Mean-field theory and entanglement in the XYZ model on a triangle

Each site has a spin ½ with Pauli matrices X, Y, Z, and a string is a product of these. Is the lowest energy of a product of single-site states also a lower bound on the lowest eigenvalue E₀?
  (a) H = −X₁X₂ − X₁X₃ − X₂X₃ − Y₁Y₂ − Y₁Y₃ − Y₂Y₃ + 2Z₁Z₂ + Z₁Z₃ + 2Z₂Z₃
  (b) H = −2X₁X₂ − 2X₁X₃ − 2X₂X₃ − 2Y₁Y₂ − 2Y₁Y₃ − 2Y₂Y₃ + Z₁Z₂ + Z₁Z₃ + Z₂Z₃

Bounds are rounded outwards (lower ones down, upper ones up). Percentages come from the rounded numbers as printed.

(a) Such a product, with Bloch vectors (xᵢ, yᵢ, zᵢ), has the energy E = −x₁x₂ − x₁x₃ − x₂x₃ − y₁y₂ − y₁y₃ − y₂y₃ + 2z₁z₂ + z₁z₃ + 2z₂z₃. Each vector has length at most 1, so with one Lagrange multiplier for each site,
  L = 2(x₁² + y₁² + z₁²) + 3(x₂² + y₂² + z₂²) + 2(x₃² + y₃² + z₃²) ≤ 7,
and completing the squares gives
  2E + L = (1/2)(2x₁ − x₂ − x₃)² + (3/2)(−x₂ + x₃)² + x₂² + (1/2)(2y₁ − y₂ − y₃)² + (3/2)(−y₂ + y₃)² + y₂² + (1/2)(2z₁ + 2z₂ + z₃)² + (z₂ + z₃)² + (1/2)z₃².
So every product of single-site states, and every mixture of them, has E ≥ −7/2 = −3.5.

Now allow entanglement, and take the state (unnormalized, with Z = 1 on ↑):
  4|↑↑↓⟩ + 6|↑↓↑⟩ − 2|↑↓↓⟩ + 4|↓↑↑⟩ − 3|↓↑↓⟩ − 2|↓↓↑⟩ on sites 1, 2 and 3, with ⟨X₁X₂⟩ = ⟨Y₁Y₂⟩ = ⟨X₂X₃⟩ = ⟨Y₂Y₃⟩ = 12/17, ⟨X₁X₃⟩ = ⟨Y₁Y₃⟩ = 8/17, ⟨Z₁Z₂⟩ = ⟨Z₂Z₃⟩ = −9/17, ⟨Z₁Z₃⟩ = 1/17
This gives ⟨H⟩ = −12/17 − 8/17 − 12/17 − 12/17 − 8/17 − 12/17 + 2·(−9/17) + 1/17 + 2·(−9/17) = −99/17 ≤ −5.8235. That is 66% deeper than the bound on products. So mean-field theory gives no lower bound, and every ground state is entangled.

On any set of mutually anticommuting strings P, Σ⟨P⟩² ≤ 1, because the operator Σ⟨P⟩P has the mean Σ⟨P⟩² and squares to that same number. These inequalities can be added with weights. The weighted sets
  2 × {X₂X₃, Y₁Y₂, Z₁Z₃}
  1 × {X₁X₃, Y₁Y₂, Z₂Z₃}
  3 × {X₁X₂, Y₁Y₃, Z₂Z₃}
  1 × {X₂X₃, Y₁Y₃, Z₁Z₂}
  3 × {X₁X₃, Y₂Y₃, Z₁Z₂}
add up to 3⟨X₁X₂⟩² + 4⟨X₁X₃⟩² + 3⟨X₂X₃⟩² + 3⟨Y₁Y₂⟩² + 4⟨Y₁Y₃⟩² + 3⟨Y₂Y₃⟩² + 4⟨Z₁Z₂⟩² + 2⟨Z₁Z₃⟩² + 4⟨Z₂Z₃⟩² ≤ 10. By Cauchy–Schwarz, with each squared coupling divided by its coefficient in that sum,
  ⟨H⟩² ≤ 10·(1/3 + 1/4 + 1/3 + 1/3 + 1/4 + 1/3 + 4/4 + 1/2 + 4/4) = 130/3,
so all states have ⟨H⟩ ≥ −6.5829.

Hence −6.5829 ≤ E₀ ≤ −5.8235, a gap of 13% of the trial energy's depth below the spectrum's mean (at 0). Numerically (uncertified) E₀ ≈ −5.8284, so the lower bound has over 99% of the slack.

(b) Here E = −2x₁x₂ − 2x₁x₃ − 2x₂x₃ − 2y₁y₂ − 2y₁y₃ − 2y₂y₃ + z₁z₂ + z₁z₃ + z₂z₃. With
  L = 4(x₁² + y₁² + z₁²) + 4(x₂² + y₂² + z₂²) + 4(x₃² + y₃² + z₃²) ≤ 12,
we have
  2E + L = (2x₁ − x₂ − x₃)² + 3(x₂ − x₃)² + (2y₁ − y₂ − y₃)² + 3(y₂ − y₃)² + (1/4)(4z₁ + z₂ + z₃)² + (3/20)(5z₂ + z₃)² + (18/5)z₃².
So every product of single-site states has E ≥ −6.

Now allow entanglement, and take the state:
  |↑↓↓⟩ + |↓↑↓⟩ + |↓↓↑⟩ on sites 1, 2 and 3, with ⟨X₁X₂⟩ = ⟨X₁X₃⟩ = ⟨Y₁Y₂⟩ = ⟨Y₁Y₃⟩ = ⟨X₂X₃⟩ = ⟨Y₂Y₃⟩ = 2/3, ⟨Z₁Z₂⟩ = ⟨Z₁Z₃⟩ = ⟨Z₂Z₃⟩ = −1/3
This gives ⟨H⟩ = −2·(2/3) − 2·(2/3) − 2·(2/3) − 2·(2/3) − 2·(2/3) − 2·(2/3) − 1/3 − 1/3 − 1/3 = −9. That is 50% deeper than the bound on products, so the ground state is entangled.

The weighted sets
  1 × {X₂X₃, Y₁Y₂, Z₁Z₃}
  1 × {X₁X₂, Y₁Y₃, Z₂Z₃}
  1 × {X₁X₃, Y₂Y₃, Z₁Z₂}
add up to ⟨X₁X₂⟩² + ⟨X₁X₃⟩² + ⟨X₂X₃⟩² + ⟨Y₁Y₂⟩² + ⟨Y₁Y₃⟩² + ⟨Y₂Y₃⟩² + ⟨Z₁Z₂⟩² + ⟨Z₁Z₃⟩² + ⟨Z₂Z₃⟩² ≤ 3. By Cauchy–Schwarz,
  ⟨H⟩² ≤ 3·(4 + 4 + 4 + 4 + 4 + 4 + 1 + 1 + 1) = 81,
so all states have ⟨H⟩ ≥ −9. The bounds meet, so E₀ = −9.